Frustrating spins 5/2 on a pair of edge-sharing tetrahedra

All 6 sites have spin s = 5/2. H = Σ J Sᵢ·Sⱼ over 11 bonds:
J = 2 on 2–5, 2–6
J = 1 on 1–3, 1–4, 1–5, 1–6, 2–3, 2–4
J = x on 1–2, 3–4, 5–6
As x rises from 0, bound the first point x* at which the ground state's total spin changes.

Bounds are rounded outwards (lower ones down, upper ones up), and the intercepts and slopes of the states' lines are rounded up. Percentages come from the printed bounds.

Write H = A + xB. For x ≤ 0, Lieb–Mattis applies to the sublattices {1,2} and {3,4,5,6}, of spins 2×5/2 = 5 and 4×5/2 = 10, so S = 5. Let E be the lowest energy with S = 5, and F that of the other 15 sectors. Certified diagonalization (0.5 s) gives, at x = 0:
S | multiplets | energy ≥ | slope ⟨B⟩ ≤
1 | 315 | −49.692 | 4.723
2 | 475 | −54.471 | 6.712
3 | 575 | −59.299 | 9.708
4 | 609 | −64.160 | 13.708
5 | 581 | −69.044 | 18.708
6 | 505 | −62.199 | 18.351
7 | 405 | −54.161 | 17.927
8 | 300 | −44.889 | 17.442
The 8 sectors left out have energy ≥ −45.001.

Split B into solvable pieces:
  S₁·S₂ ≥ −(5/2)×(5/2 + 1) = −8.75
  S₃·S₄ ≥ −(5/2)×(5/2 + 1) = −8.75
  S₅·S₆ ≥ −(5/2)×(5/2 + 1) = −8.75
So B ≥ −8.75 − 8.75 − 8.75 = −26.25. By Weyl, F ≥ −64.16 − 26.25x while E's state at x = 0 gives E ≤ −69.043 + 18.708x, so x* ≥ 4.883/44.958 ≥ 0.108.

E and F are concave, so they lie above their chords and below their states' lines ⟨A⟩ + x⟨B⟩. The spin holds while one of E's lines is under F's chords, and has changed once one of F's lines is under E's chords. A coarse scan first finds the spin changed at x = 1, so start there.
x = 1: E ≥ −50.352 with line −69.02 + 18.67x, and F ≥ −50.471 (S = 4) with line −64.134 + 13.664x.
  −69.02 + 18.67x minus F's chord is −4.86 at 0 and 0.121 at 1, so x* ≥ 1×4.86/4.981 ≥ 0.9757.
  −64.134 + 13.664x minus E's chord is 4.91 at 0 and −0.118 at 1, so x* ≤ 1×4.91/5.028 ≤ 0.9766.

So 0.9757 ≤ x* ≤ 0.9766. The width is 0.092% of the lower end, and Weyl's bound reached 11% of that end. To first order in x, S = 4 would cross at (−64.16 + 69.044)/(18.708 − 13.708) ≈ 0.977. Classical spins start to cant near 1.00. Further diagonalization finds a ground state with S = 4 at x = 0.979 and 1; S = 3 at x = 1.5; S = 1 at x = 2; S = 0 at x = 3, 5 and 10.